From DQG towards DQG+T1+T2, one inequality at a time: HBAsH, (8e, 8o)

The model geometry is planar Cs, with these bond lengths in Å: B–As 1.80; B–H1 1.19; As–H2 1.69. Angles: As–B–H1 180°, H2–As–B 47°. H is the Coulomb Hamiltonian of 8 electrons in the 8 natural orbitals of a ¹A′ CASSCF/cc-pVDZ solution, with 16 inner orbitals (12 a′, 4 a″) kept full. This finite model is defined by its integrals in double precision, and its lower bounds say nothing about the continuum.

Orbitals (Cs labels; main atomic weights):
1 (a′): σ(B–As, As–H2); As 4s 67%, B 2p 16%
2 (a′): σ(B–As); As 4p 54%, As 4s 15%
3 (a′): in-plane π(B–As); As 4p 37%, H2 1s 29%, B 2p 29%
4 (a″): π(B–As); As 4p 66%, B 2p 33%
5 (a″): π*(B–As); B 2p 62%, As 4p 33%
6 (a′): in-plane π*(B–As); As 4p 59%, B 2p 20%
7 (a′): σ*(B–As); As 4p 39%, B 2s 27%, non-valence 11%
8 (a′): mixed; B 2p 44%, H2 1s 41%

The determinant Φ with occupations |22220000⟩ lies at −2259.9539 hartree. E is H's lowest singlet eigenvalue, in millihartree (mEh) from there, and −E will be called the correlation energy. Starting from the DQG lower bound, how much does each short violated inequality of type T1 or T2 buy?

Energy bounds are rounded outwards (lower ones down, upper ones up). The gaps and percentages that follow come from the printed numbers.

⟨H⟩ is linear in the one- and two-electron density matrices (the moments), so its minimum under conditions that every state obeys is a lower bound, here certified in interval arithmetic. The minimizing moments are called the optimum. With annihilators a, occupations n = a†a and their total N, ⟨B†B⟩ ≥ 0 for any linear combination B of monomials aa (D), a†a† (Q) or a†a (G). For aaa (T1) or a†aa (T2), the three-electron terms cancel in ⟨B†B + BB†⟩ ≥ 0. The moments are spin-invariant, and obey the sum rules ⟨X(N − 8)⟩ = ⟨XS_z⟩ = 0 for X = 1 or a†a.

Full CI (924 ¹A′ functions) gives a state Ψ with the leading weights |22220000⟩ 0.922, |22202000⟩ 0.016, |22111100⟩ 0.012, |22020200⟩ 0.0070, |21211010⟩ 0.0068, |22020002⟩ 0.0049 and occupations 1.991, 1.961, 1.947, 1.940, 0.063, 0.051, 0.025, 0.021. Ψ proves E ≤ −86.428 and is numerically exact, so a lower bound's gap to that is its own slack. DQG gives E ≥ −106.08, a gap of 23% of the correlation energy, and DQG+T1+T2 gives E ≥ −87.089 (0.76%, in 6.1 s). Each step below finds a few monomials that expose a violation in the last optimum, imposes the condition on all their combinations (a small block of its matrix), and minimizes again. Progress is given as a share of the way from DQG to DQG+T1+T2. Moments are uncertified, and those of the DQG optimum include the occupations 1.980, 1.950, 1.941, 1.922, 0.075, 0.065, 0.033, 0.034.

Step 1. The optimum violates T2 on orbitals 3 [in-plane π(B–As)], 5 [π*(B–As)] and 8 [mixed]. Take B₁ = a†₅↓a₈↑a₃↓ and B₂ = a†₅↑a₈↑a₃↑ (braces are anticommutators).
rounded mean of | Ψ | DQG
{B₁†, B₁} = n₃↓(1−n₅↓)n₈↑ + (1−n₃↓)n₅↓(1−n₈↑) = n₅↓ − n₃↓n₅↓ + n₃↓n₈↑ − n₅↓n₈↑ | 0.007 | 0.002
{B₂†, B₂} = n₃↑(1−n₅↑)n₈↑ + (1−n₃↑)n₅↑(1−n₈↑) | 0.005 | 0.000
{B₁†, B₂} = −[n₈↑ + (1−n₈↑)]a†₃↓a†₅↑a₅↓a₃↑ = −a†₃↓a†₅↑a₅↓a₃↑ | −0.002 | −0.006
In the last column B₂ has a mean square of about zero, which by Cauchy–Schwarz leaves no room for such a cross term. For B = B₁ + B₂, ⟨B†B + BB†⟩ = 0.002 + 0.000 − 2×0.006 = −0.010, against 0.008 in Ψ. Then E ≥ −105.88, up by 0.20, and 1.1% of the way.

Step 2. The optimum violates T1 on orbitals 2 [σ(B–As)], 4 [π(B–As)] and 5 [π*(B–As)]. Take B₁ = a₄↑a₂↓a₂↑ and B₂ = a₅↓a₅↑a₄↑.
rounded mean of | Ψ | after step 1
{B₁†, B₁} = n₂↑n₂↓n₄↑ + (1−n₂↑)(1−n₂↓)(1−n₄↑) = 1 − n₂↑ − n₂↓ − n₄↑ + n₂↑n₂↓ + n₂↑n₄↑ + n₂↓n₄↑ | 0.946 | 0.952
{B₂†, B₂} = n₄↑n₅↑n₅↓ + (1−n₄↑)(1−n₅↑)(1−n₅↓) | 0.003 | 0.002
{B₁†, B₂} = [n₄↑ + (1−n₄↑)]a†₂↑a†₂↓a₅↓a₅↑ = a†₂↑a†₂↓a₅↓a₅↑ | −0.043 | −0.075
In the last column the cross term's size exceeds the Cauchy–Schwarz limit √(0.952×0.002) = 0.044. For B = B₁ + 9B₂, ⟨B†B + BB†⟩ = 0.952 + 81×0.002 − 18×0.075 = −0.236, against 0.415 in Ψ. Then E ≥ −105.71, up by 0.17, and 1.9% of the way.

Step 3. The optimum violates T2 on orbitals 3 [in-plane π(B–As)], 7 [σ*(B–As)] and 8 [mixed]. For B = a†₇↑a₈↑a₃↑, {B†, B} = n₃↑(1−n₇↑)n₈↑ + (1−n₃↑)n₇↑(1−n₈↑) = n₇↑ − n₃↑n₇↑ + n₃↑n₈↑ − n₇↑n₈↑ has the mean 0.004 in Ψ, but −0.003 in that optimum. Then E ≥ −105.55, up by 0.16, and 2.8% of the way.

Step 4. The optimum violates T1 on orbitals 3 [in-plane π(B–As)], 6 [in-plane π*(B–As)] and 8 [mixed]. For B = a₈↑a₆↑a₃↑, {B†, B} = n₃↑n₆↑n₈↑ + (1−n₃↑)(1−n₆↑)(1−n₈↑) = 1 − n₃↑ − n₆↑ − n₈↑ + n₃↑n₆↑ + n₃↑n₈↑ + n₆↑n₈↑ has the mean 0.001 in Ψ, but −0.002 in that optimum. Then E ≥ −105.45, up by 0.10, and 3.3% of the way.

Step 5. The optimum violates T1 on orbitals 2 [σ(B–As)], 4 [π(B–As)] and 5 [π*(B–As)]. Take B₁ = a₅↑a₂↓a₂↑ and B₂ = a₅↑a₄↓a₄↑.
rounded mean of | Ψ | after step 4
{B₁†, B₁} = n₂↑n₂↓n₅↑ + (1−n₂↑)(1−n₂↓)(1−n₅↑) = 1 − n₂↑ − n₂↓ − n₅↑ + n₂↑n₂↓ + n₂↑n₅↑ + n₂↓n₅↑ | 0.0305 | 0.0307
{B₂†, B₂} = n₄↑n₄↓n₅↑ + (1−n₄↑)(1−n₄↓)(1−n₅↑) | 0.0033 | 0.0011
{B₁†, B₂} = [n₅↑ + (1−n₅↑)]a†₂↑a†₂↓a₄↓a₄↑ = a†₂↑a†₂↓a₄↓a₄↑ | 0.0076 | 0.0101
In the last column the cross term's size exceeds the Cauchy–Schwarz limit √(0.0307×0.0011) = 0.0058. For B = B₁ − 3B₂, ⟨B†B + BB†⟩ = 0.0307 + 9×0.0011 − 6×0.0101 = −0.0200, against 0.0146 in Ψ. Then E ≥ −105.43, up by 0.02, and 3.4% of the way.

Step 6. The optimum violates T1 on orbitals 3 [in-plane π(B–As)], 4 [π(B–As)], 5 [π*(B–As)], 6 [in-plane π*(B–As)] and 8 [mixed]. Take B₁ = a₈↑a₅↑a₄↑ and B₂ = a₈↑a₆↑a₃↑.
rounded mean of | Ψ | after step 5
{B₁†, B₁} = n₄↑n₅↑n₈↑ + (1−n₄↑)(1−n₅↑)(1−n₈↑) = 1 − n₄↑ − n₅↑ − n₈↑ + n₄↑n₅↑ + n₄↑n₈↑ + n₅↑n₈↑ | 0.0017 | 0.0004
{B₂†, B₂} = n₃↑n₆↑n₈↑ + (1−n₃↑)(1−n₆↑)(1−n₈↑) | 0.0014 | 0.0000
{B₁†, B₂} = [n₈↑ + (1−n₈↑)]a†₄↑a†₅↑a₆↑a₃↑ = a†₄↑a†₅↑a₆↑a₃↑ | −0.0007 | −0.0023
In the last column B₂ has a mean square of about zero, which by Cauchy–Schwarz leaves no room for such a cross term. For B = B₁ + B₂, ⟨B†B + BB†⟩ = 0.0004 + 0.0000 − 2×0.0023 = −0.0042, against 0.0017 in Ψ. Then E ≥ −105.32, up by 0.11, and 4.0% of the way.

Step 7. The optimum violates T1 on orbitals 1 [σ(B–As, As–H2)], 2 [σ(B–As)], 3 [in-plane π(B–As)] and 8 [mixed]. Take B₁ = a₈↑a₃↑a₂↑ and B₂ = a₈↑a₃↑a₁↑.
rounded mean of | Ψ | after step 6
{B₁†, B₁} = n₂↑n₃↑n₈↑ + (1−n₂↑)(1−n₃↑)(1−n₈↑) = 1 − n₂↑ − n₃↑ − n₈↑ + n₂↑n₃↑ + n₂↑n₈↑ + n₃↑n₈↑ | 0.0025 | 0.0027
{B₂†, B₂} = n₁↑n₃↑n₈↑ + (1−n₁↑)(1−n₃↑)(1−n₈↑) | 0.0016 | −0.0006
{B₁†, B₂} = [n₃↑n₈↑ − (1−n₃↑)(1−n₈↑)]a†₂↑a₁↑ = −(1 − n₃↑ − n₈↑)a†₂↑a₁↑ | −0.0007 | −0.0027
The last column's −0.0006 for B₂ is already impossible, and the cross term makes it worse. For B = B₁ + B₂, ⟨B†B + BB†⟩ = 0.0027 − 0.0006 − 2×0.0027 = −0.0033, against 0.0027 in Ψ. Then E ≥ −105.17, up by 0.15, and 4.8% of the way.

Step 8. The optimum violates T1 on orbitals 3 [in-plane π(B–As)], 4 [π(B–As)], 5 [π*(B–As)], 6 [in-plane π*(B–As)] and 8 [mixed]. Take B₁ = a₈↑a₆↑a₅↑ and B₂ = a₈↑a₄↑a₃↑.
rounded mean of | Ψ | after step 7
{B₁†, B₁} = n₅↑n₆↑n₈↑ + (1−n₅↑)(1−n₆↑)(1−n₈↑) = 1 − n₅↑ − n₆↑ − n₈↑ + n₅↑n₆↑ + n₅↑n₈↑ + n₆↑n₈↑ | 0.9361 | 0.9386
{B₂†, B₂} = n₃↑n₄↑n₈↑ + (1−n₃↑)(1−n₄↑)(1−n₈↑) | 0.0041 | −0.0006
{B₁†, B₂} = [n₈↑ + (1−n₈↑)]a†₅↑a†₆↑a₄↑a₃↑ = a†₅↑a†₆↑a₄↑a₃↑ | 0.0389 | 0.0405
The last column's −0.0006 for B₂ is already impossible, and the cross term makes it worse. For B = B₁ − 14B₂, ⟨B†B + BB†⟩ = 0.9386 − 196×0.0006 − 28×0.0405 = −0.3130, against 0.6505 in Ψ. Then E ≥ −105.09, up by 0.08, and 5.2% of the way.

Some later steps, taken in the same way:
step | type | the block's lowest eigenvalue | E ≥ | of the way | gap over −E
10 | T1 | −0.0024 | −104.88 | 6.3% | 21%
15 | T2 | −0.00088 | −104.48 | 8.4% | 21%
20 | T1 | −0.0013 | −104.20 | 9.9% | 21%
30 | T2 | −0.0010 | −103.74 | 12% | 20%
40 | T1 | −0.00098 | −103.44 | 14% | 20%

At step 10, withdrawing the block of step 1, 2, 3, 4, 5, 6, 7 or 8 would cost 0.01, 0.14, under 0.01, under 0.01, 0.05, 0.16, 0.28 or 0.17 mEh. After step 40, the whole matrices still have an eigenvalue of −0.012 in T1 and −0.016 in T2.